The order of the low levels of LiHe₂⁵⁺ (isosceles triangle with apex angle 120°, R = 1 bohr)

Two electrons move in the continuum around fixed nuclei: Li and He(2) are each a distance R from He(1), at an angle of 120°, where R = 1. In atomic units Ĥ = h₁ + h₂ + 1/r₁₂, with h = −∇²/2 − 3/r_Li − 2/r_He(1) − 2/r_He(2). Energies omit the nuclear repulsion, 4/1 + 6/1 + 6/1.732 ≈ 13.464. The point group is Cs, with Li at (0.76, 0, 0), He(1) at (−0.19, −0.33, 0) and He(2) at (−0.94, 0.33, 0). Levels are numbered 1¹A′, 2¹A′, … in each sector. How much of their order can be proved?

Bounds are rounded outwards (lower ones down, upper ones up). Gaps come from the printed numbers.

The states of h below −1.19 are counted by the eigenvalues above 1 of its Birman–Schwinger kernel. Expanding that in 1950 Sturmians, with a bound on the rest, shows that eigenvalue number 30 is at most 0.977, so there are only 29: 19×a′ + 10×a″. Gaussian orbitals |i⟩ approximate those, and 8×a′ + 4×a″ more allow for correlation. Bounds on their residuals prove h ≥ Σ eᵢ|i⟩⟨i| − 1.19(1 − P), where P projects on all 41. These are the main ones used below, with their radius about the centre of charge, their mean inverse distance from each kind of centre (which shows where they sit) and their e:

orbital | √⟨r²⟩ | ⟨1/r_Li⟩ | ⟨1/r_He(1)⟩ | ⟨1/r_He(2)⟩ | e
1a′ | 0.807 | 2.52 | 1.44 | 0.73 | −7.997
2a′ | 0.940 | 1.41 | 1.63 | 1.44 | −6.263
3a′ | 1.14 | 0.88 | 1.45 | 1.53 | −4.635
1a″ | 1.25 | 0.90 | 0.96 | 0.72 | −3.858
4a′ | 1.4 | 0.94 | 0.92 | 0.91 | −3.575
5a′ | 1.8 | 0.86 | 0.68 | 0.58 | −3.066

Without repulsion a configuration has its bare energy, the sum of its e. A state with an electron outside P is only known to lie above −7.997 − 1.19 = −9.187, a ceiling on every bound from these orbitals. Bazley's projection restores part of the repulsion: by Cauchy–Schwarz, 1/r₁₂ is at least the operator that is (Q r₁₂ Q)⁻¹ on a set Q of configurations and 0 elsewhere, so that replacement lowers every level. Here Q holds all 1681 products, and the true Ĥ in the same space gives upper bounds (33 s). Each gap is relative to the level's distance below the one-electron ion at −7.986.

level | leading configuration (uncertified) | its bare energy | lower | upper | gap
1¹A′ | (1a′)² 94% | −7.997 − 7.997 = −15.994 | −14.624 | −14.527 | 1.5%
1³A′ | 1a′ 2a′ 99% | −7.997 − 6.263 = −14.260 | −13.471 | −13.437 | 0.62%
2¹A′ | 1a′ 2a′ 88% | −7.997 − 6.263 = −14.260 | −13.011 | −12.899 | 2.3%
2³A′ | 1a′ 3a′ 98% | −7.997 − 4.635 = −12.632 | −11.863 | −11.826 | 0.96%
3¹A′ | 1a′ 3a′ 85% | −7.997 − 4.635 = −12.632 | −11.688 | −11.604 | 2.3%
4¹A′ | (2a′)² 89% | −6.263 − 6.263 = −12.526 | −11.432 | −11.343 | 2.7%
1³A″ | 1a′ 1a″ 98% | −7.997 − 3.858 = −11.855 | −11.079 | −11.056 | 0.75%
1¹A″ | 1a′ 1a″ 95% | −7.997 − 3.858 = −11.855 | −10.976 | −10.935 | 1.4%
3³A′ | 1a′ 4a′ 97% | −7.997 − 3.575 = −11.572 | −10.818 | −10.789 | 1.0%
5¹A′ | 1a′ 4a′ 91% | −7.997 − 3.575 = −11.572 | −10.698 | −10.634 | 2.4%
4³A′ | 1a′ 5a′ 97% | −7.997 − 3.066 = −11.063 | −10.430 | −10.405 | 1.0%

The same calculation puts every other level at −10.366 or above, so exactly 6·1 + 5·3 = 21 states lie lower, counting each level's spin and spatial degeneracy. The proved order is 1¹A′ < 1³A′ < 2¹A′ < 2³A′ < 3¹A′ < 4¹A′ < 1³A″ < 1¹A″ < 3³A′ < 5¹A′ < 4³A′.

Separate Temple–Lehmann bounds with correlated Gaussians narrow 1¹A′ to [−14.533284, −14.533065], 1³A′ to [−13.438604, −13.438389], 2¹A′ to [−12.9109, −12.9071], 3¹A′ to [−11.626, −11.611], 4¹A′ to [−11.367, −11.348] and 1³A″ to [−11.05909, −11.05777].

Where one configuration makes up at least half of both a triplet and a singlet of the same symmetry, the best of these enclosures test Hund's rule. The means are those of the pure configuration in each spin:

configuration | levels | ⟨r₁₂⟩ | ⟨1/r₁₂⟩ | singlet − triplet | lower level
1a′ 2a′ | 1³A′, 2¹A′ | 1.39, 1.01 | 0.822, 1.44 | [0.527489, 0.531504] | triplet
1a′ 3a′ | 2³A′, 3¹A′ | 1.47, 1.34 | 0.796, 1.04 | [0.200, 0.252] | triplet
1a′ 1a″ | 1³A″, 1¹A″ | 1.42, 1.29 | 0.822, 0.999 | [0.08177, 0.12409] | triplet
1a′ 4a′ | 3³A′, 5¹A′ | 1.49, 1.40 | 0.806, 0.998 | [0.091, 0.184] | triplet